A one-dimensional cluster ABCD with contact forces

The real line holds one particle A of mass 4, one particle B of mass 1, one particle C of mass 1 and one particle D of mass 2. H = Σpᵢ²/2mᵢ + Σgᵢⱼδ(xᵢ − xⱼ) over six pairs (ħ = 1), where g(AB) = −2, g(AC) = −1, g(AD) = −2, g(BC) = −1, g(BD) = −1 and g(CD) = −3. Is ABCD stable, and where is the bottom E of its spectrum?

Decimal bounds, including those on the margin of stability, are rounded outwards (lower ones down, upper ones up). Percentages come from the printed bounds.

A pair of reduced mass μ has the cusp exp(−κ|x|), with κ = −μg: κ(AB) = 2 × 4/5 = 8/5, κ(AC) = 1 × 4/5 = 4/5, κ(AD) = 2 × 4/3 = 8/3, κ(BC) = 1 × 1/2 = 1/2, κ(BD) = 1 × 2/3 = 2/3 and κ(CD) = 3 × 2/3 = 2. So AB is bound at −½ × 8/5 × 2 = −8/5, AC is bound at −½ × 4/5 × 1 = −2/5, AD is bound at −½ × 8/3 × 2 = −8/3, BC is bound at −½ × 1/2 × 1 = −1/4, BD is bound at −½ × 2/3 × 1 = −1/3 and CD is bound at −½ × 2 × 3 = −3.

Hall–Post: the internal kinetic energy is the sum of the pairs' relative ones with weights (mᵢ + mⱼ)/8, and each weight divides that pair's energy. That gives E ≥ −(8/5)/(5/8) − (2/5)/(5/8) − (8/3)/(3/4) − (1/4)/(1/4) − (1/3)/(3/8) − 3/(3/8) = −749/45 ≥ −16.6445.

Barta: E is at least the least Hψ/ψ of any positive ψ. The product ψ of the six cusps cancels every δ, and decays in each gap at the rate a = Σκ of the pairs spanning it. With vᵢ = −∂ᵢ ln ψ/mᵢ, the twelve orderings up to reflection have
ordering | a | v | Hψ/ψ = −Σ½mv² | probability
ABCD | 76/15, 139/30, 16/3 | −19/15, 13/30, −7/10, 8/3 | −9593/900 | 0.0532
ABDC | 76/15, 139/30, 33/10 | −19/15, 13/30, 2/3, 33/10 | −8273/900 | 0.0859
ACBD | 76/15, 203/30, 16/3 | −19/15, −17/10, 43/30, 8/3 | −11513/900 | 0.0364
ACDB | 76/15, 203/30, 83/30 | −19/15, −17/10, 2, 83/30 | −11233/900 | 0.0702
ADBC | 76/15, 76/15, 33/10 | −19/15, 0, 53/30, 33/10 | −9193/900 | 0.0786
ADCB | 76/15, 76/15, 83/30 | −19/15, 0, 23/10, 83/30 | −8713/900 | 0.0937
BACD | 83/30, 139/30, 16/3 | −83/30, −7/15, −7/10, 8/3 | −10457/900 | 0.0974
BADC | 83/30, 139/30, 33/10 | −83/30, −7/15, 2/3, 33/10 | −9137/900 | 0.1574
BCAD | 83/30, 76/15, 16/3 | −83/30, −23/10, −1/15, 8/3 | −12233/900 | 0.0890
BDAC | 83/30, 203/30, 33/10 | −83/30, −2, 13/15, 33/10 | −13297/900 | 0.1077
CABD | 33/10, 203/30, 16/3 | −33/10, −13/15, 43/30, 8/3 | −13577/900 | 0.0559
CBAD | 33/10, 76/15, 16/3 | −33/10, −53/30, −1/15, 8/3 | −12713/900 | 0.0746
The least value, in CABD, proves E ≥ −13577/900 ≥ −15.0856. The probabilities go as 1/Πa, and averaging with their unrounded values gives E ≤ −11.8363.

The v need not be a gradient. Squaring ∂ᵢ + mᵢvᵢ proves E ≥ −max Σ½mv² whenever the separation speeds of two neighbours, before and after their exchange, add up to at least −2g: 4 for AB, 2 for AC, 4 for AD, 2 for BC, 2 for BD and 6 for CD. The optimum rounds to this, with v reversed and negated in mirror images.
ordering | v | Σ½mv²
ABCD | −1.41, 0.37, −0.3, 2.8 | 11.92965
ABDC | −1.45, 0.39, 0.84, 3.74 | 11.98045
ACBD | −1.31, −1.31, 1.36, 2.59 | 11.92315
ACDB | −1.3, −1.44, 1.96, 2.73 | 11.98485
ADBC | −1.45, 0.24, 1.79, 3.5 | 11.98965
ADCB | −1.43, 0.06, 2.66, 2.95 | 11.98245
BACD | −2.76, −0.54, −0.53, 2.73 | 11.98535
BADC | −2.8, −0.64, 0.86, 3.6 | 11.9588
BCAD | −2.75, −2.03, −0.04, 2.47 | 11.9458
BDAC | −2.64, −1.71, 0.79, 2.93 | 11.94955
CABD | −2.82, −0.82, 1.33, 2.4 | 11.96545
CBAD | −3.08, −1.8, 0.05, 2.36 | 11.9378
In BADC, for instance, BA has 2.16 + 1.84 = 4 with ABDC, AD has 1.5 + 2.5 = 4 with BDAC and DC has 2.74 + 3.26 = 6 with BACD. Hence E ≥ −11.98965.

For an upper bound, let the rate in a gap depend freely on the two groups that it separates: a = 5.4 for A–BCD, 2.8 for B–ACD, 3.3 for C–ABD, 5.2 for D–ABC, 4.9 for AB–CD, 6.6 for AC–BD and 5.1 for AD–BC.
ordering | probability, rounded to sum to 1 | v | Σ½mv² | contacts Σga
ABCD | 0.0504 | −1.35, 0.5, −0.3, 2.6 | 10.58 | −10.8 − 4.9 − 15.6 = −31.3
ABDC | 0.0793 | −1.35, 0.5, 0.8, 3.3 | 9.855 | −10.8 − 4.9 − 9.9 = −25.6
ACBD | 0.0374 | −1.35, −1.2, 1.4, 2.6 | 12.11 | −5.4 − 6.6 − 5.2 = −17.2
ACDB | 0.0694 | −1.35, −1.2, 1.9, 2.8 | 11.90 | −5.4 − 19.8 − 2.8 = −28
ADBC | 0.0762 | −1.35, 0.15, 1.8, 3.3 | 10.73 | −10.8 − 5.1 − 3.3 = −19.2
ADCB | 0.0899 | −1.35, 0.15, 2.3, 2.8 | 10.23 | −10.8 − 15.3 − 2.8 = −28.9
BACD | 0.0971 | −2.8, −0.525, −0.3, 2.6 | 11.28 | −5.6 − 4.9 − 15.6 = −26.1
BADC | 0.1530 | −2.8, −0.525, 0.8, 3.3 | 10.56 | −5.6 − 9.8 − 9.9 = −25.3
BCAD | 0.0933 | −2.8, −2.3, −0.025, 2.6 | 13.33 | −2.8 − 5.1 − 10.4 = −18.3
BDAC | 0.1136 | −2.8, −1.9, 0.825, 3.3 | 14.34 | −2.8 − 13.2 − 3.3 = −19.3
CABD | 0.0612 | −3.3, −0.825, 1.4, 2.6 | 14.55 | −3.3 − 13.2 − 5.2 = −21.7
CBAD | 0.0792 | −3.3, −1.8, −0.025, 2.6 | 13.83 | −3.3 − 10.2 − 10.4 = −23.9
The unrounded entries give E ≤ −11.8832, and sums of 3, 8 and 24 such functions give −11.8969, −11.9167 and −11.9200 (0.84 s).

Against E ≤ −11.9200, relative gaps are 40% for Hall–Post, 27% for Barta and 0.36% for the unrounded v, whose bound is −11.9624 (20 ms). Uncertified, the optimum's multipliers (and the trial state) give probability 0.144 (0.149) to BADC, 0.126 (0.120) to BDAC and 0.095 (0.095) to BACD, the trial state's three likeliest orderings, while ⟨δ⟩ is 2.18 (2.18) for AB, 2.07 (2.09) for AC, 3.32 (3.30) for AD, 1.53 (1.52) for BC, 1.81 (1.81) for BD and 2.50 (2.48) for CD.

The same bound on the fragments gives thresholds of at least −7.5599 for B + ACD, at least −5.6105 for C + ABD, −23/5 for AB + CD, at least −4.1310 for A + BCD, −35/12 for AD + BC, at least −2.7666 for D + ABC and −11/15 for AC + BD. So ABCD is stable, by at least 4.3601, or about 37% of |E|.